Is there a complete gap above band 1 of a square lattice with plane group p4mm?

An atom in the infinite continuum has H = −∇² + V with

V = 1.5 (cos x + cos y) + (cos 2x + cos 2y) + 1.5 (cos 2x cos y + cos x cos 2y).

Lengths are in units of a/2π and energies of (2πħ/a)²/2m, for a square of side a. Reciprocal vectors G = (h, j) have integer entries, and |G|² = h² + j². Bound Δ = min E₂(k) − max E₁(k), over the whole Brillouin zone of the primitive cell.

Bounds are rounded outwards (lower ones down, upper ones up), and squared distances are rounded up. Percentages and bounds on Δ come from the printed numbers, unless marked “before rounding” or “by slope”.

Term by term V ≥ −(1.5×2 + 1×2 + 1.5×2) = −8, and subdividing the cell proves V ≥ v = −4.01. Treated as separate oscillators (uncertified), the wells give Δ ≈ 1.7.

well at (in units of π) | per primitive cell | V | curvatures κ | quanta √(2κ) | lowest level
(1, 1) | 1 | −4.00 | 5.00, 5.00 | 3.16, 3.16 | −0.84
(1/2, 1/2) | 4 | −2.00 | 4.00, 4.00 | 2.83, 2.83 | 0.83

Symmetry and time reversal leave 1/8 of the zone, a triangle with corners Γ = (0, 0), X = (1/2, 0) and M = (1/2, 1/2), where |k|² ≤ 1/2. Plane waves up to a cutoff give upper bounds. On the rest H(k) ≥ d(G) = (|G| − |k|max)² − 4.01. If every d exceeds 0.2, subtracting Σ V|G⟩⟨G|V/(d − 0.2) over them (Schur) gives a lower matrix, whose levels below 0.2 are lower bounds at every k. Where a coarse search puts the edges, the two matrices give:

G² up to | waves | least d | E₁ at M | E₂ at X
2 | 9 | (√4 − 0.707)² − 4.01 ≈ −2.3 | ≤ −1.20, no lower bound | ≤ 0.25, no lower bound
5 | 21 | (√8 − 0.707)² − 4.01 ≈ 0.5 | [−5.70, −1.44] | [−2.87, −0.08]
13 | 45 | (√16 − 0.707)² − 4.01 ≈ 6.8 | [−1.5104, −1.5064] | [−0.1280, −0.1214]
29 | 97 | (√32 − 0.707)² − 4.01 ≈ 20.5 | [−1.50871, −1.50867] | [−0.12468, −0.12465]

With 97 waves, the symmetry points and corners show that Δ ≤ −0.12 + 1.51 = 1.39:

k | levels for V = 0 | E₁ | E₂
Γ | 0, 1 (×4) | [−1.53, −1.52] | [0.05, 0.06]
X | 1/4 (×2) | [−1.52, −1.51] | [−0.13, −0.12]
M | 1/2 (×4) | [−1.51, −1.50] | [−0.07, −0.06]

In between, use that H(k) − |k|² is affine in k. Cut the domain into six cells and freeze the lowest state of each centre. Its energy is at least E₁ and convex in k, so the corners prove E₁ ≤ −1.48:

corners | top Ritz value there
Γ, (1/4, 0), (1/4, 1/4) | −1.49, −1.50, −1.48
(1/4, 0), (3/8, 1/8), (1/4, 1/4) | −1.50, −1.51, −1.50
(1/4, 0), X, (3/8, 1/8) | −1.50, −1.49, −1.51
(1/4, 1/4), X, (1/2, 1/4) | −1.48, −1.48, −1.49
(1/4, 1/4), (1/2, 1/4), (3/8, 3/8) | −1.49, −1.49, −1.50
(3/8, 3/8), (1/2, 1/4), M | −1.50, −1.49, −1.49

For E₂, cut the domain afresh, and in each cell add to the lower matrix a large multiple of the projector on the centre's lowest state. That has rank one, so the least eigenvalue μ is still at most E₂. For any point c, μ − |k − c|² is concave in k, so its least value at the corners bounds the whole cell. With rounded entries this gives E₂ ≥ −0.15:

corners | μ there | c | squared distance to c | least difference
Γ, (1/4, 0), (1/4, 1/4) | 0.02, −0.06, −0.07 | (0.25, 0.15) | 0.09, 0.03, 0.01 | −0.09
(1/4, 0), (3/8, 0), (3/8, 1/8) | −0.06, −0.11, −0.10 | (0.38, 0.02) | 0.02, 0.01, 0.02 | −0.12
(1/4, 0), (3/8, 1/8), (1/4, 1/4) | −0.06, −0.11, −0.05 | (3/8, 1/8) | 0.04, 0, 0.04 | −0.11
(1/4, 1/4), X, (1/2, 1/4) | −0.06, −0.14, −0.11 | (0.48, 0.06) | 0.09, 0.01, 0.04 | −0.15
(1/4, 1/4), (1/2, 1/4), M | −0.07, −0.11, −0.10 | (0.45, 0.36) | 0.06, 0.02, 0.03 | −0.13
(3/8, 0), X, (3/8, 1/8) | −0.11, −0.14, −0.10 | X | 0.02, 0, 0.04 | −0.14

Conversely, E₁ ≥ −1.508704 at M and E₂ ≤ −0.124652 at X, so Δ ≤ 1.384052. The slack is the distance to that, as a share of its size. Now bisect the worst cell repeatedly, each half keeping its parent's bound if that is better. Here the corner values and distances aren't rounded. For comparison, the last column uses only that √(E + 4.01) has slope at most 1 in k, with at least as many cells.

cells | max E₁ ≤ | min E₂ ≥ | Δ ≥ | slack | time | Δ ≥, by slope
1 + 1 | −1.36 | −0.26 | 1.10 | 21% | 10 ms | −1.22
6 + 6 | −1.481 | −0.137 | 1.344 | 2.9% | 59 ms | 0.11
24 + 24 | −1.5052 | −0.1247 | 1.3805 | 0.26% | 0.2 s | 0.78
100 + 24 | −1.508678 | −0.124697 | 1.383981 | 0.0051% | 0.6 s | 1.11

So 1.383981 ≤ Δ ≤ 1.384052, and the gap is complete. Before rounding, the cutoff's uncertainty in the two levels behind the upper bound makes up 68% of this interval. Discarding the cells whose bounds rule them out puts the maximum within 0.067 of M and the minimum within 0.016 of X, up to symmetry, so the gap is indirect. The oscillator estimate is about 1.2 times the gap.

The same proof at other depths gives:

V scaled by | max E₁ | min E₂ | Δ
0.25 | [0.08, 0.09] | [0.32, 0.33] | [0.23, 0.25]
0.5 | [−0.39, −0.38] | [0.25, 0.26] | [0.63, 0.65]
0.75 | [−0.93, −0.92] | [0.09, 0.10] | [1.01, 1.03]
1 | [−1.508704, −1.508678] | [−0.124697, −0.124652] | [1.383981, 1.384052]